Delsarte–Yudin bounds for 96 particles on the sphere S² with the logarithmic repulsion −ln r

N = 96 classical particles lie on the unit sphere in ℝ³, and r is the chord between two. The energy E sums −ln r over all 4560 pairs, and E₀ is its minimum.

Bounds are rounded outwards (lower ones down, upper ones up). Gaps come from the printed bounds, and shares of the gap are rounded so that they add up.

With t = x·y = 1 − r²/2, a pair has f(t) = −½ ln(2 − 2t). The zonal polynomials of S² are P₁ = t, P₂ = (3t² − 1)/2, P₃ = (5t³ − 3t)/2, P₄ = (35t⁴ − 30t² + 3)/8, P₅ = (63t⁵ − 70t³ + 15t)/8, P₆ = (231t⁶ − 315t⁴ + 105t² − 5)/16, … By the addition theorem, each structure factor S_k = 1 + (1/48) Σ_pairs P_k(t) is a sum of squares. For h = Σ c_k P_k,
E = 4608 c₀ − 48 h(1) + Σ_pairs (f − h) + 48 Σ_(k≥1) c_k S_k,
so E₀ ≥ 4608 c₀ − 48 h(1) if h ≤ f and c₁, c₂, … ≥ 0.

Where should h touch f? The uniform moments are ⟨t^j⟩ = 0, 1/3, 0, 1/5, 0, 1/7, 0, 1/9, 0, … If S₁ to S_m vanished, a particle's 95 partners would have Σ t^j = 96⟨t^j⟩ − 1 = −1, 31, −1, 91/5, −1, 89/7, −1, 29/3, −1, … up to j = m. Rule m, the Gauss or Radau quadrature for these sums, puts w partners at each root t of a polynomial. As f's derivatives are nonnegative, its Hermite interpolant there is an h ≤ f. Each has c_k ≥ 0, and proves E₀ ≥ 48 Σ w f. The last column is the rule's own 1 + Σ w P_(m+1)(t), which no real configuration can make negative. The table skips some m, and its entries are calculated from the unrounded t and w.
m | polynomial | t (w) | f(t) | lower bound | S_(m+1)
1 | 95t + 1 | −0.011 (95) | −0.3518 | −1605 | −46
2 | (t + 1)(47t − 15) | −1 (23.74), 0.319 (71.26) | −0.6931, −0.1544 | −1318 | −51
3 | 46t² + t − 15 | −0.582 (47.47), 0.560 (47.53) | −0.5759, 0.06423 | −1166 | −35
4 | (t + 1)(75t² − 28t − 15) | −1 (10.55), −0.298 (48.64), 0.671 (35.81) | −0.6931, −0.4770, 0.2097 | −1105 | −38
5 | 145t³ + 5t² − 85t − 1 | −0.777 (26.35), −0.012 (42.17), 0.755 (26.48) | −0.6341, −0.3524, 0.3557 | −1063.4 | −29
7 | 700t⁴ + 35t³ − 585t² − 15t + 57 | −0.863 (16.48), −0.349 (30.9), 0.323 (30.92), 0.839 (16.71) | −0.6577, −0.4961, −0.1517, 0.5660 | −1027.3 | −25
12 | degree 7 | −1 (1.92), −0.857 (11.24), −0.548 (17.91), −0.135 (21.03), 0.299 (20.01), 0.671 (15.13), 0.912 (7.76) | −0.6931, −0.6560, −0.5651, −0.4101, −0.1688, 0.2096, 0.8676 | −1004.34 | −18
16 | degree 9 | −1 (1.11), −0.916 (6.65), …, 0.499 (13.72), 0.752 (10.37), 0.924 (6.05) | −0.6931, −0.6718, …, −0.001002, 0.3506, 0.9436 | −1002.231 | −5.3
17 | degree 9 | −0.973 (3.32), −0.860 (7.5), …, 0.509 (13.22), 0.755 (10.14), 0.925 (6) | −0.6863, −0.6568, …, 0.009421, 0.3563, 0.9455 | −1002.200 | 5.2
At m = 18, the rule has a root outside (−1, 1). Rule 17 has S₁₉ = 19, S₂₀ = −4.9, S₂₁ = −6.7, S₂₂ = 2.4, S₂₃ = −1.8.

For an explicit h of degree 5, round the nodes to −0.8, −0.8, 0, 0, 0.8, 0.8 (doubled where h is tangent). Calculated unrounded and shown to 4 decimals, f's divided differences are
order 0: −0.6405, −0.6405, −0.3466, −0.3466, 0.4581, 0.4581
order 1: 0.2778, 0.3674, 0.5, 1.0059, 2.5
order 2: 0.112, 0.1658, 0.6324, 1.8676
order 3: 0.0673, 0.2916, 1.5441
order 4: 0.1402, 0.7828
order 5: 0.4016
h = −0.6405 + 0.2778(t + 0.8) + 0.112(t + 0.8)² + 0.0673(t + 0.8)²t + 0.1402(t + 0.8)²t² + 0.4016(t + 0.8)²t²(t − 0.8)
= −0.3466 + 0.5t + 0.1037t² + 0.0346t³ + 0.4615t⁴ + 0.4016t⁵
= −0.2197 + 0.6929 P₁ + 0.3329 P₂ + 0.1923 P₃ + 0.1055 P₄ + 0.051 P₅.
Here f − h = (t + 0.8)²t²(t − 0.8)² f⁽⁶⁾(ξ)/720 ≥ 0, h(1) = 1.155 and E₀ ≥ −1068.

Rule 17 violates S₂₀ ≥ 0. Linear programs go further, with h ≤ f proved in interval arithmetic.
degree | k > 17 held at S_k ≈ 0 | nearest shells t (w) with w ≥ 0.01, uncertified | lower bound | next S_k ≤ −0.002 (k ≤ 44) | seconds
20 | 20 | 0.51 (13.18), 0.755 (10.13), 0.925 (6) | −1002.199 | S₂₁ = −11 | 0.09
21 | 20, 21 | 0.513 (12.98), 0.756 (10.08), 0.925 (5.99) | −1002.194 | S₂₂ = −10 | 0.1
22 | 20, 21, 22 | 0.518 (12.58), 0.756 (10), 0.925 (5.98) | −1002.189 | S₂₃ = −12 | 0.09
23 | 20, 21, 22, 23 | 0.529 (11.44), 0.758 (9.86), 0.925 (5.97) | −1002.181 | S₂₄ = −11 | 0.1
44 | 20, 21, 22, 23, 24, 25, 26, 27, 28, 29, 30, 33, 34, 35, 39, 40, 41, 42, 43 | 0.713 (5.4), 0.781 (5.57), 0.925 (5.86) | −1002.142 | – | 0.2

The best of 1000 numerical descents has, numerically, the point group C2, 48 kinds of site and the Delaunay coordinations 5 (×14), 6 (×80), 7 (×2), with t from −1 to 0.936. Its verified energy gives −1002.142 ≤ E₀ ≤ −1001.969. Random positions average −880.8, so the correlation energy (the amount that the upper bound saves) is 121.2. Relative to the correlation energy, the gap is 498% at degree 1, 261% at 2, 135% at 3, 85% at 4, 51% at 5, 21% at 7, 2.0% at 12, 0.22% at 16, 0.19% at 17, 0.19% at 20, 0.19% at 21, 0.18% at 22, 0.17% at 23 and 0.14% at 44.

Of the remaining gap of 0.173, Σ (f − h) supplies 34.2% (all shares are uncertified, and from unrounded values). Here the trial's pairs are assigned to the relaxed optimum's nearest shell in t, for the first 7 of 19:
r | partners, relaxed | partners, trial | share of gap
0.386 | 5.86 | 6.13 | 32.9%
0.662 | 5.57 | 5.21 | 0.7%
0.758 | 5.40 | 5.92 | 0.4%
0.985 | 10.0 | 9.77 | 0.2%
1.100 | 4.63 | 4.6 | under 0.1%
1.237 | 2.60 | 3.79 | under 0.1%
1.285 | 10.2 | 9.19 | under 0.1%
The S_k supply 65.8%, with 28.4% from those that the next table leaves out. Forbidding P_k at degree 44 adds the last column to the relative gap. A 0 means zero within the solvers' tolerance.
k | c_k | relaxed S_k | trial S_k | share of gap | loss
1 | 0.735 | 0 | 0 | 0% | 1400%
2 | 0.392 | 0 | 2.1×10⁻⁷ | under 0.1% | 418%
14 | 0.00420 | 0 | 0.11 | 12.9% | 0.77%
15 | 0.00210 | 0 | 0.041 | 2.4% | 0.37%
16 | 0.000860 | 0 | 0.51 | 12.2% | 0.091%
17 | 0.000229 | 0 | 1.1 | 7.2% | 0.0079%
18 | 0 | 13 | 11 | 0% | 0
19 | 0 | 2.3 | 0.66 | 0% | 0
20 | 0.000104 | 0 | 0.95 | 2.7% | 0.021%

No slack term can exceed the gap, so a ground state has every r ≥ 0.17 (by interval bounds on the last f − h; the trial's least is 0.359) and S₁ ≤ 0.173/(48c₁) ≤ 0.0050, or |Σx| ≤ 0.70.